A random-field ferromagnet on the trellis lattice, repeating every 18 sites

The infinite trellis lattice has sites (0,0), (0,1), repeated with periods (2,0) and (1,2), with metric R² = x² + 3y². Spins σ = ±1 have H = −Σ J σσ′ − Σ η σ, with bonds on the pairs at R² = 3 and those at 4. The couplings have periods (6,0) and (3,6). A cell's sites are a (0,0), b (2,0), c (4,0), d (0,1), e (2,1), f (4,1), g (1,2), h (3,2), i (5,2), j (1,3), k (3,3), l (5,3), m (2,4), n (4,4), o (6,4), p (2,5), q (4,5), r (6,5). Two letters name a bond, which may cross into the next cell. Unless listed, J = 1 and η = 0.

Sample 1: η = 3 on o; η = −4 on h, q; η = 4 on b, g; η = −5 on k; η = 5 on j.
Sample 2: η = −1 on b, m, n; η = 1 on f; η = 2 on a; η = −3 on j, p; η = −4 on l; η = −5 on g; η = 5 on c, e, h.
Sample 3: η = 2 on g, h; η = −3 on i; η = −5 on d, j; η = 5 on q.
Sample 4: η = −2 on e; η = 2 on f, j, q; η = −3 on c; η = 3 on b, i; η = −4 on l; η = 4 on g, o; η = 5 on a.

Bound each sample's ground-state energy per cell, E₀, over all configurations of the infinite lattice.

Per cell, E = −S + 2W, where S is the sum of the strengths |J| and |η|, and W is that sum over the broken (positive) terms. A path of bonds between opposite fields, written [a…b], must break a bond or an end's field. If such paths are weighted so that those through each term add to at most its strength, their total weight is at most W. Those tried here repeat no letter and have at most 6 terms.

Sample 1 has S = 74. Its shortest candidates have 3 terms ([bq], [gh], [jk]), and the best weights give W ≥ 3. Breaking bq, gh, jk in every cell would pay for these, but gives [beh] no break. Allowing up to 4, 5 terms (20, 79 candidates) gives 10, 12.
The certificate puts weight 1 on [bq], [gh], [jk], [beh], [baq], [gih], [jmk], [kno], [klo], [orq], [bcpq], [gdfh]. So E₀ ≥ −74 + 2·12 = −50.
Setting σ = −1 only on h, k breaks eh, fh, gh, hi, jk, kl, km, kn, q (a single letter is a field), so W = 12 and E₀ = −50. The shortest paths proved 25% of W.

Sample 2 has S = 81. Its shortest candidates have 3 terms ([ab], [ap], [bc], [be], [cp], [eg], [gh]), and the best weights give W ≥ 5. Breaking ap, cp, eg, gh, b in every cell would pay for these, but gives [adg] no break. Allowing up to 4, 5 terms (39, 175 candidates) gives 11, 13.
The certificate puts weight 1 on [be], [cp], [eg], [gh], [aqn], [edg], [fig], [hkj], [hil], [abqp], [croj], [capm], [cbrp]. So E₀ ≥ −81 + 2·13 = −55.
Setting σ = +1 only on a, c, d, e, f, h, i breaks ab, ap, aq, bc, be, cp, cr, dg, eg, gh, gi, hk, il, so W = 13 and E₀ = −55. The shortest paths proved 38% of W.

Sample 3 has S = 67. Its shortest candidates have 3 terms ([dg], [gi], [gj], [hi]), and the best weights give W ≥ 3. Breaking hi, g in every cell would pay for these, but gives [daq] no break. Allowing up to 4, 5 terms (17, 60 candidates) gives 5, 9.
The certificate puts weight 1 on [dg], [gi], [hi], [daq], [dfh], [debq], [jorq], [jmpq], [jknq]. So E₀ ≥ −67 + 2·9 = −49.
Setting σ = −1 on the whole cell breaks g, h, q, so W = 9 and E₀ = −49. The shortest paths proved 33% of W.

Sample 4 has S = 79. Its shortest candidates have 3 terms ([ac], [bc], [be], [cf], [ef], [eg], [il], [jl], [lo]), and the best weights give W ≥ 8. Breaking ac, bc, cf, il, jl, lo, e in every cell would pay for these, but gives [apc] no break. Allowing up to 4 terms (39 candidates) gives 9.
The certificate puts weight 1 on [ac], [bc], [cf], [eg], [ef], [il], [jl], [lo], [lnq]. So E₀ ≥ −79 + 2·9 = −61.
Setting σ = +1 on the whole cell breaks c, e, l, so W = 9 and E₀ = −61. The shortest paths proved 89% of W.

All this took 2 s.